Delsarte–Yudin and Cohn–Woo three-point bounds for 9 particles on the sphere S³ with the Riesz repulsion 1/r⁴

N = 9 classical particles lie on the unit sphere in ℝ⁴, and r is the chord between two. The energy E sums 1/r⁴ over all 36 pairs, and E₀ is its minimum.

Bounds are rounded outwards (lower ones down, upper ones up). The percentages that pairs and triples leave or close come from the printed bounds.

With t = x·y = 1 − r²/2, a pair has f(t) = 1/(2 − 2t)². The zonal polynomials of S³ are P₁ = t, P₂ = (4t² − 1)/3, P₃ = 2t³ − t, P₄ = (16t⁴ − 12t² + 1)/5, … By the addition theorem, each structure factor S_k = 1 + (2/9) Σ_pairs P_k(t) is a sum of squares. For h = Σ c_k P_k,
E = 40.5 c₀ − 4.5 h(1) + Σ_pairs (f − h) + 4.5 Σ_(k≥1) c_k S_k,
so E₀ ≥ 40.5 c₀ − 4.5 h(1) if h ≤ f and c₁, c₂, … ≥ 0.

Where should h touch f? The uniform moments are ⟨t^j⟩ = 0, 1/4, 0, 1/8, … If S₁ to S_m vanished, a particle's 8 partners would have Σ t^j = 9⟨t^j⟩ − 1 = −1, 5/4, −1, 1/8, … up to j = m. Rule m, the Gauss or Radau quadrature for these sums, puts w partners at each root t of a polynomial. As f's derivatives are nonnegative, its Hermite interpolant there is an h ≤ f. Each has c_k ≥ 0, and proves E₀ ≥ 4.5 Σ w f. The last column is the rule's own 1 + Σ w P_(m+1)(t), which no real configuration can make negative. All entries are calculated from the unrounded t and w.
m | polynomial | t (w) | f(t) | lower bound | S_(m+1)
1 | 8t + 1 | −1/8 (8) | 0.1975 | 7.11 | −1.5
2 | (t + 1)(28t − 1) | −1 (1.24), 1/28 (6.76) | 0.06250, 0.2689 | 8.526 | −0.48
3 | 16t² + 12t − 1 | −0.826 (1.78), 0.076 (6.22) | 0.07500, 0.2926 | 8.790 | 2.3
At m = 4, the rule has a root outside (−1, 1). Rule 3 has S₅ = 1.7, S₆ = −0.16, S₇ = 0.95, S₈ = 1.3, S₉ = 1.5. Imposing S_k ≥ 0 up to k = 16 gives 8.794.

For an explicit h of degree 3, round the nodes to −0.8, −0.8, 0.1, 0.1 (doubled where h is tangent). Calculated unrounded and shown to 4 decimals, f's divided differences are
order 0: 0.0772, 0.0772, 0.3086, 0.3086
order 1: 0.0857, 0.2572, 0.6859
order 2: 0.1905, 0.4763
order 3: 0.3175
h = 0.0772 + 0.0857(t + 0.8) + 0.1905(t + 0.8)² + 0.3175(t + 0.8)²(t − 0.1)
= 0.2474 + 0.543t + 0.6668t² + 0.3175t³
= 0.4141 + 0.7017 P₁ + 0.5001 P₂ + 0.1588 P₃.
Here f − h = (t + 0.8)²(t − 0.1)² f⁽⁴⁾(ξ)/24 ≥ 0, h(1) = 1.7747 and E₀ ≥ 8.78.

Could real particles follow rule 3? Call its shells A, B. The polynomials ℓ_a = Σ ℓ_ak P_k that are 1 on shell a and 0 on the others are 0.084 − 1.1094 P₁, 0.916 + 1.1094 P₁. Sums of their products would be uniform averages, so a pair in shell c, at t, would carry 9 Σ ℓ_ak ℓ_bk P_k(t)/n_k − ℓ_a(1)δ_bc − ℓ_b(1)δ_ac triangles with the other sides a and b, where n_k = 1, 4 counts harmonics. The table uses the unrounded t and ℓ.
ab on c | Gram determinant | count
AA on A | −2.171 | −0.172
AB on A | −0.266 | 0.953
BB on A | 0.297 | 5.265
AA on B | −0.266 | 0.273
AB on B | 0.297 | 1.508
BB on B | 0.984 | 3.711
The count is negative for AA on A. The count is positive, although a negative determinant forbids the triangle, for AB on A and AA on B. About one particle, each of its B partners would see others at azimuthal cosines −0.836 (×1.508), 0.07 (×3.711), so (from the unrounded values) their structure factors on S² would start 0, 0, 0.3, 2.16, 1.97, −0.66, first negative at k = 6.

For three distinct particles x, y, z let u = x·y, v = x·z, p = y·z − uv and q = (1 − u²)(1 − v²). The zonal polynomials of the azimuths about x become Q₀ = 1, Q₁ = p, Q₂ = (3p² − q)/2, Q₃ = (5p³ − 3pq)/2, Q₄ = (35p⁴ − 30p²q + 3q²)/8, Q₅ = (63p⁵ − 70p³q + 15pq²)/8, … Averaged over triples, M_k[i, j] = 7⟨u^i v^j Q_k⟩ + ⟨u^(i+j) (1 − u²)^k⟩ is positive semidefinite, by the same addition theorem, and the Gram determinant requires q ≥ p². A semidefinite program adds this up to total degree D, and interval arithmetic verifies its bound.
D | moments | nearest shells t (w) with w > 0.06, uncertified | lower bound | seconds
6 | 22 | −1 (0.6), −0.71 (1.3), 0.02 (4.3), 0.19 (1.9) | 8.917 | 0.09
8 | 40 | −1 (0.3), −0.84 (1.1), −0.26 (1), 0.002 (3), 0.19 (2.6) | 9.017 | 0.2
10 | 66 | …, −0.83 (0.7), −0.51 (0.7), −0.05 (2.8), 0.17 (3.2), 0.38 (0.1) | 9.0505 | 0.6
12 | 101 | …, −0.91 (0.4), −0.73 (0.5), −0.36 (1), 0.01 (3.3), 0.21 (2.3) | 9.0636 | 0.8
14 | 146 | …, −0.75 (0.5), −0.4 (0.8), −0.11 (1.4), 0.08 (3.1), 0.24 (1.5) | 9.0663 | 10
16 | 203 | …, −0.57 (0.5), −0.28 (0.9), 0.02 (3), 0.19 (2.3), 0.29 (0.2) | 9.0689 | 36

The best of 1000 numerical descents has, numerically, 4 kinds of site (4 + 2 + 2 + 1). Its pairs lie at t = −0.998 (×2), −0.866 (×1), −0.805 (×2), −0.696 (×2), −0.196 (×4), −0.079 (×4), −0.036 (×2), 0.035 (×4), 0.038 (×2), 0.097 (×4), 0.141 (×4), 0.259 (×2), 0.280 (×2), 0.294 (×1), where f = 0.06265, 0.07178, 0.07677, 0.08691, 0.1746, 0.2147, 0.2329, 0.2682, 0.2704, 0.3066, 0.3387, 0.4548, 0.4822, 0.5023 (at the unrounded t). Its verified energy gives 9.0689 ≤ E₀ ≤ 9.1186. Pairs alone leave 3.6% of the upper bound. Triples close 37.9% of that at D = 6, 68.7% at D = 8, 79.0% at D = 10, 83.1% at D = 12, 83.9% at D = 14 and 84.7% at D = 16, leaving 0.55%.

At D = 8 the gain over pairs (uncertified) falls to 90% without M₀, 43% without M₁ and 75% without M₂. It stays above 95% without any one of q ≥ p², M₃ and M₄. At D = 16, S₁ to S₇ are 0.00022, 0.0075, 0.12, 2.3, 0.92, 0.93, 0.39 in the relaxed optimum and 0.00024, 0.019, 0.10, 2.3, 0.96, 0.75, 0.56 in the trial. On the trial, the certificate's slack comes from M₂ (39%), penalized triangles (33%), M₃ (17%), M₀ (7%) and smaller terms (4%). No pair's slack can exceed the gap, so interval bounds on it show that a ground state has every r in [0.54, 0.61] or [0.89, 2].